The total spin of the ground state of a Heisenberg magnet on a graph of six sites and seven bonds

Site i has spin sᵢ and spin vector Sᵢ (ħ = 1). How large can the total spin of a ground state be, and how much does a larger spin cost?
  (a) H = 3S₁·S₂ + 3S₁·S₃ + S₂·S₃ + 2S₃·S₄ + S₄·S₅ + 3S₄·S₆ + 3S₅·S₆, with all spins 1/2
  (b) H = S₁·S₂ + S₁·S₃ + S₂·S₃ + S₃·S₄ + S₄·S₅ + S₄·S₆ + S₅·S₆, with spin 2 on sites 1, 2, 5 and 6; 1 on sites 3 and 4
  (c) H = 5S₁·S₂ + 2S₁·S₃ + 2S₂·S₃ + 3S₃·S₄ + 2S₄·S₅ + 2S₄·S₆ + 5S₅·S₆, with all spins 1/2

Bounds are rounded outwards (lower ones down, upper ones up). Percentages come from the rounded numbers as printed.

(a) First take 4a + 2b − c, where a = (1,2)(3,4)(5,6), b = (1,3)(2,5)(4,6), c = (1,6)(2,3)(4,5) are products of singlets (↑↓ − ↓↑)/√2. Between two of them, Sᵢ·Sⱼ is −3/4 or 3/4 times the overlap if their bonds link i to j in an odd or even number of steps, and otherwise 0. So
  ⟨a|H|a⟩ = (3/4)(−3 − 2 − 3) = −6
  ⟨a|b⟩ = 1/4, ⟨a|H|b⟩ = (3/16)(−3 − 3 + 1 − 2 + 1 − 3 − 3) = −9/4
  ⟨a|c⟩ = 1/4, ⟨a|H|c⟩ = (3/16)(−3 + 3 − 1 − 2 − 1 + 3 − 3) = −3/4
  ⟨b|H|b⟩ = (3/4)(−3 − 3) = −9/2
  ⟨b|c⟩ = 1/4, ⟨b|H|c⟩ = (3/16)(3 − 3 − 1 − 2 − 1 − 3 + 3) = −3/4
  ⟨c|H|c⟩ = (3/4)(−1 − 1) = −3/2
and ⟨H⟩ = [16·(−6) + 16·(−9/4) − 8·(−3/4) + 4·(−9/2) − 4·(−3/4) − 3/2]/[16 + 16·(1/4) − 8·(1/4) + 4 − 4·(1/4) + 1] = −285/44 ≤ −6.4772.

If the spins of two groups of sites add up to p ≥ q, the scalar product of their spin vectors is at least −q(p + 1). Over all pairs of a group with total spin S, Σ Sᵢ·Sⱼ = [S(S+1) − Σ sᵢ(sᵢ+1)]/2. Two groups of sites whose spins add up to p and q have, at total spin S, a scalar product of at least [S(S+1) − p(p+1) − q(q+1)]/2. When a block's field μ equals one of its allowed values of S, S(S+1)/2 − μS is least there. A multiplet of spin 1 or more has a member with Σᵢ Sᵢᶻ ≥ 1. On it, write H as the sum of the left sides in
  (2/3)[S₁·S₂ − (S₁ + S₂)ᶻ] ≥ (2/3)[(2 − 2·(3/4))/2 − 1] = −1/2
  (2/3)[S₃·S₄ − (S₃ + S₄)ᶻ] ≥ −1/2
  (2/3)[S₅·S₆ − (S₅ + S₆)ᶻ] ≥ −1/2
  (4/3)S₁·(S₂ + S₃) ≥ −(4/3)·(1/2)·2 = −4/3
  (2/3)S₃·(S₁ + S₄) ≥ −(2/3)·(1/2)·2 = −2/3
  (2/3)S₄·(S₃ + S₆) ≥ −2/3
  (4/3)S₆·(S₄ + S₅) ≥ −4/3
  S₁·S₂ + S₁·S₃ + S₂·S₃ ≥ (3/4 − 3·(3/4))/2 = −3/4
  S₄·S₅ + S₄·S₆ + S₅·S₆ ≥ −3/4
  (2/3)Σᵢ Sᵢᶻ ≥ 2/3
The shared terms add up: 2/3 + 4/3 + 1 = 3 for S₁·S₂, S₅·S₆, S₄·S₆; −2/3 + 2/3 = 0 for S₁ᶻ, S₂ᶻ, S₃ᶻ, S₄ᶻ, S₅ᶻ, S₆ᶻ; 2/3 + 2/3 + 2/3 = 2 for S₃·S₄; 4/3 + 2/3 + 1 = 3 for S₁·S₃. So its energy is at least −19/3 ≥ −6.3334.

Every ground state therefore has spin 0, and reaching spin 1 costs at least −19/3 + 285/44 = 19/132 ≥ 0.1439. Numerically (uncertified) the two energies are −6.486 and −5.438, so that is 14% of the true cost.

(b) First take the state with
  the singlets S₁·S₂ = S₅·S₆ = −6, S₃·S₄ = −2
A bond between separate factors of the state gives ⟨Sᵢᶻ⟩⟨Sⱼᶻ⟩. This gives ⟨H⟩ = −6 − 2 − 6 = −14.

A multiplet of spin 3 or more has a member with Σᵢ Sᵢᶻ ≥ 3. On it, write H as the sum of the left sides in
  S₃·S₄ ≥ −1·2 = −2
  S₁·S₂ + S₁·S₃ + S₂·S₃ − 2(S₁ + S₂ + S₃)ᶻ ≥ (6 − 2·6 − 2)/2 − 4 = −8
  S₄·S₅ + S₄·S₆ + S₅·S₆ − 2(S₄ + S₅ + S₆)ᶻ ≥ (6 − 2 − 2·6)/2 − 4 = −8
  2Σᵢ Sᵢᶻ ≥ 6
Here −1·2 + 2 = 0 for S₁ᶻ, S₂ᶻ, S₃ᶻ, S₄ᶻ, S₅ᶻ, S₆ᶻ. So its energy is at least −12.

Every ground state therefore has spin at most 2, and reaching spin 3 costs at least −12 + 14 = 2. Numerically the two energies are −14.646 and −11.273, so that is 59% of the true cost.

(c) First take the state with
  the singlets S₁·S₂ = S₃·S₄ = S₅·S₆ = −3/4
This gives ⟨H⟩ = 5·(−3/4) + 3·(−3/4) + 5·(−3/4) = −39/4 = −9.75.

A multiplet of spin 1 or more has a member with Σᵢ Sᵢᶻ ≥ 1. On it, write H as the sum of the left sides in
  3[S₁·S₂ − (S₁ + S₂)ᶻ] ≥ 3[(2 − 2·(3/4))/2 − 1] = −9/4
  3[S₃·S₄ − (S₃ + S₄)ᶻ] ≥ −9/4
  3[S₅·S₆ − (S₅ + S₆)ᶻ] ≥ −9/4
  2[S₁·S₂ + S₁·S₃ + S₂·S₃] ≥ 2(3/4 − 3·(3/4))/2 = −3/2
  2[S₄·S₅ + S₄·S₆ + S₅·S₆] ≥ −3/2
  3Σᵢ Sᵢᶻ ≥ 3
Here 3 + 2 = 5 for S₁·S₂, S₅·S₆; −3 + 3 = 0 for S₁ᶻ, S₂ᶻ, S₃ᶻ, S₄ᶻ, S₅ᶻ, S₆ᶻ. So its energy is at least −27/4 = −6.75.

Every ground state therefore has spin 0, and reaching spin 1 costs at least −27/4 + 39/4 = 3. Numerically the two energies are −9.750 and −6.750, so that is all of the true cost.